A ground-state mean from energy bounds: a compass model on a triangle with three tails

Each site has a spin ½ with Pauli matrices X, Y, Z, and a string is a product of these. Enclose ⟨O⟩ in any ground state, for
  (a) H = X₁X₂ + Y₁Y₃ + Z₁Z₄ + Z₂Z₃ + Y₂Y₅ + X₃X₆
    O = −X₁X₂ − X₃X₆
  (b) H = −Z₁Z₂ − Z₁Z₃ − X₁X₄ − Y₂Y₃ − X₂X₅ − X₃X₆
    O = Z₁Z₂ + Z₁Z₃
  (c) H = Z₁Z₂ + Z₁Z₃ − X₁X₄ + Y₂Y₃ − X₂X₅ − X₃X₆
    O = X₁X₄ + X₂X₅ + X₃X₆

Bounds are rounded outwards (lower ones down, upper ones up). Percentages come from the rounded numbers as printed.

(a) For an upper bound, start from the uniform mixture with Z₁Z₄ = Y₂Y₅ = X₃X₆ = −1. With c = cos θ and s = sin θ, U = exp(iθG/2) has U†PU = cP + i·sPG if P anticommutes with G. Apply U in turn for
  G = Z₂Y₃X₆, c₁ = 15/17, s₁ = 8/17
  G = X₁Y₃Z₄, c₂ = 12/13, s₂ = 5/13
  G = Y₁X₂Z₄, c₃ = 12/13, s₃ = −5/13
Only products of the fixed strings have nonzero means in the starting state, so ⟨X₁X₂⟩ = c₂s₃ = −60/169, ⟨Y₁Y₃⟩ = −s₂ = −5/13, ⟨Z₁Z₄⟩ = −c₂c₃ = −144/169, ⟨Z₂Z₃⟩ = −s₁c₂c₃ = −1152/2873, ⟨Y₂Y₅⟩ = −c₁c₃ = −180/221, ⟨X₃X₆⟩ = −c₁c₂ = −180/221. This gives ⟨H⟩ = −60/169 − 5/13 − 144/169 − 1152/2873 − 180/221 − 180/221 ≤ −3.6216.

If K = H + λO has ⟨K⟩ ≥ L in every state, then in a ground state λ⟨O⟩ is at least L minus the trial energy.

For λ = 1/2, K = (1/2)X₁X₂ + Y₁Y₃ + Z₁Z₄ + Z₂Z₃ + Y₂Y₅ + (1/2)X₃X₆. On any set of mutually anticommuting strings P, Σ⟨P⟩² ≤ 1, because the operator Σ⟨P⟩P has the mean Σ⟨P⟩² and squares to that same number. These inequalities can be added with weights. The weighted sets
  3 × {X₁X₂, Y₁Y₃, Z₁Z₄}
  3 × {X₁X₂, Z₂Z₃, Y₂Y₅}
  2 × {Y₁Y₃, Z₂Z₃, X₃X₆}
add up to 6⟨X₁X₂⟩² + 5⟨Y₁Y₃⟩² + 3⟨Z₁Z₄⟩² + 5⟨Z₂Z₃⟩² + 3⟨Y₂Y₅⟩² + 2⟨X₃X₆⟩² ≤ 8. By Cauchy–Schwarz, with each squared coupling divided by its coefficient in that sum,
  ⟨K⟩² ≤ 8·((1/4)/6 + 1/5 + 1/3 + 1/5 + 1/3 + (1/4)/2) = 148/15,
so ⟨O⟩ ≥ (−√(148/15) + 3.6216)/(1/2) ≥ 0.960.

For λ = −1/2, K = (3/2)X₁X₂ + Y₁Y₃ + Z₁Z₄ + Z₂Z₃ + Y₂Y₅ + (3/2)X₃X₆. The weighted sets
  3 × {X₁X₂, Y₁Y₃, Z₁Z₄}
  3 × {X₁X₂, Z₂Z₃, Y₂Y₅}
  4 × {Y₁Y₃, Z₂Z₃, X₃X₆}
add up to 6⟨X₁X₂⟩² + 7⟨Y₁Y₃⟩² + 3⟨Z₁Z₄⟩² + 7⟨Z₂Z₃⟩² + 3⟨Y₂Y₅⟩² + 4⟨X₃X₆⟩² ≤ 10. By Cauchy–Schwarz,
  ⟨K⟩² ≤ 10·((9/4)/6 + 1/7 + 1/3 + 1/7 + 1/3 + (9/4)/4) = 3175/168,
so ⟨O⟩ ≤ (√(3175/168) − 3.6216)/(1/2) ≤ 1.452.

Hence 0.960 ≤ ⟨O⟩ ≤ 1.452, which is 12% of [−2, 2]. Numerically (uncertified) ⟨O⟩ ≈ 1.215.

(b) For an upper bound, start from the uniform mixture with X₁X₄ = X₂X₅ = X₃X₆ = 1. Apply U in turn for
  G = Z₁Y₃X₆, c₁ = 15/17, s₁ = 8/17
  G = Z₁Y₂X₅, c₂ = 15/17, s₂ = 8/17
  G = Z₂Y₃X₅, c₃ = 12/13, s₃ = −5/13
Then ⟨Z₁Z₂⟩ = s₂ = 8/17, ⟨Z₁Z₃⟩ = s₁c₃ = 96/221, ⟨X₁X₄⟩ = c₁c₂ = 225/289, ⟨Y₂Y₃⟩ = −c₂s₃ = 75/221, ⟨X₂X₅⟩ = c₂c₃ = 180/221, ⟨X₃X₆⟩ = c₁c₃ = 180/221. This gives ⟨H⟩ = −8/17 − 96/221 − 225/289 − 75/221 − 180/221 − 180/221 ≤ −3.6518.

For λ = 1/2, K = −(1/2)Z₁Z₂ − (1/2)Z₁Z₃ − X₁X₄ − Y₂Y₃ − X₂X₅ − X₃X₆. The weighted sets
  1 × {Z₁Z₂, X₁X₄}
  1 × {Z₁Z₃, X₁X₄}
  2 × {Z₁Z₂, Y₂Y₃, X₂X₅}
  2 × {Z₁Z₃, Y₂Y₃, X₃X₆}
add up to 3⟨Z₁Z₂⟩² + 3⟨Z₁Z₃⟩² + 2⟨X₁X₄⟩² + 4⟨Y₂Y₃⟩² + 2⟨X₂X₅⟩² + 2⟨X₃X₆⟩² ≤ 6. By Cauchy–Schwarz,
  ⟨K⟩² ≤ 6·((1/4)/3 + (1/4)/3 + 1/2 + 1/4 + 1/2 + 1/2) = 23/2,
so ⟨O⟩ ≥ (−√(23/2) + 3.6518)/(1/2) ≥ 0.521.

For λ = −1, K = −2Z₁Z₂ − 2Z₁Z₃ − X₁X₄ − Y₂Y₃ − X₂X₅ − X₃X₆. The weighted sets
  1 × {Z₁Z₂, X₁X₄}
  1 × {Z₁Z₃, X₁X₄}
  2 × {Z₁Z₂, Y₂Y₃, X₂X₅}
  2 × {Z₁Z₃, Y₂Y₃, X₃X₆}
add up to 3⟨Z₁Z₂⟩² + 3⟨Z₁Z₃⟩² + 2⟨X₁X₄⟩² + 4⟨Y₂Y₃⟩² + 2⟨X₂X₅⟩² + 2⟨X₃X₆⟩² ≤ 6. By Cauchy–Schwarz,
  ⟨K⟩² ≤ 6·(4/3 + 4/3 + 1/2 + 1/4 + 1/2 + 1/2) = 53/2,
so ⟨O⟩ ≤ (√(53/2) − 3.6518) ≤ 1.497.

Hence 0.521 ≤ ⟨O⟩ ≤ 1.497, which is 24% of [−2, 2]. Numerically ⟨O⟩ ≈ 0.990.

(c) For an upper bound, start from the uniform mixture with X₁X₄ = X₂X₅ = X₃X₆ = 1. Apply U in turn for
  G = Z₁Y₃X₆, c₁ = 15/17, s₁ = −8/17
  G = Z₁Y₂X₅, c₂ = 15/17, s₂ = −8/17
  G = Z₂Y₃X₅, c₃ = 12/13, s₃ = 5/13
Then ⟨Z₁Z₂⟩ = s₂ = −8/17, ⟨Z₁Z₃⟩ = s₁c₃ = −96/221, ⟨X₁X₄⟩ = c₁c₂ = 225/289, ⟨Y₂Y₃⟩ = −c₂s₃ = −75/221, ⟨X₂X₅⟩ = c₂c₃ = 180/221, ⟨X₃X₆⟩ = c₁c₃ = 180/221. This gives ⟨H⟩ = −8/17 − 96/221 − 225/289 − 75/221 − 180/221 − 180/221 ≤ −3.6518.

For λ = 1/2, K = Z₁Z₂ + Z₁Z₃ − (1/2)X₁X₄ + Y₂Y₃ − (1/2)X₂X₅ − (1/2)X₃X₆. The weighted sets
  1 × {Z₁Z₂, X₁X₄}
  1 × {Z₁Z₃, X₁X₄}
  3 × {Z₁Z₂, Y₂Y₃, X₂X₅}
  3 × {Z₁Z₃, Y₂Y₃, X₃X₆}
add up to 4⟨Z₁Z₂⟩² + 4⟨Z₁Z₃⟩² + 2⟨X₁X₄⟩² + 6⟨Y₂Y₃⟩² + 3⟨X₂X₅⟩² + 3⟨X₃X₆⟩² ≤ 8. By Cauchy–Schwarz,
  ⟨K⟩² ≤ 8·(1/4 + 1/4 + (1/4)/2 + 1/6 + (1/4)/3 + (1/4)/3) = 23/3,
so ⟨O⟩ ≥ (−√(23/3) + 3.6518)/(1/2) ≥ 1.765.

For λ = −1, K = Z₁Z₂ + Z₁Z₃ − 2X₁X₄ + Y₂Y₃ − 2X₂X₅ − 2X₃X₆. The weighted sets
  1 × {Z₁Z₂, X₁X₄}
  1 × {Z₁Z₃, X₁X₄}
  2 × {Z₁Z₂, Y₂Y₃, X₂X₅}
  2 × {Z₁Z₃, Y₂Y₃, X₃X₆}
add up to 3⟨Z₁Z₂⟩² + 3⟨Z₁Z₃⟩² + 2⟨X₁X₄⟩² + 4⟨Y₂Y₃⟩² + 2⟨X₂X₅⟩² + 2⟨X₃X₆⟩² ≤ 6. By Cauchy–Schwarz,
  ⟨K⟩² ≤ 6·(1/3 + 1/3 + 4/2 + 1/4 + 4/2 + 4/2) = 83/2,
so ⟨O⟩ ≤ (√(83/2) − 3.6518) ≤ 2.791.

Hence 1.765 ≤ ⟨O⟩ ≤ 2.791, which is 17% of [−3, 3]. Numerically ⟨O⟩ ≈ 2.344.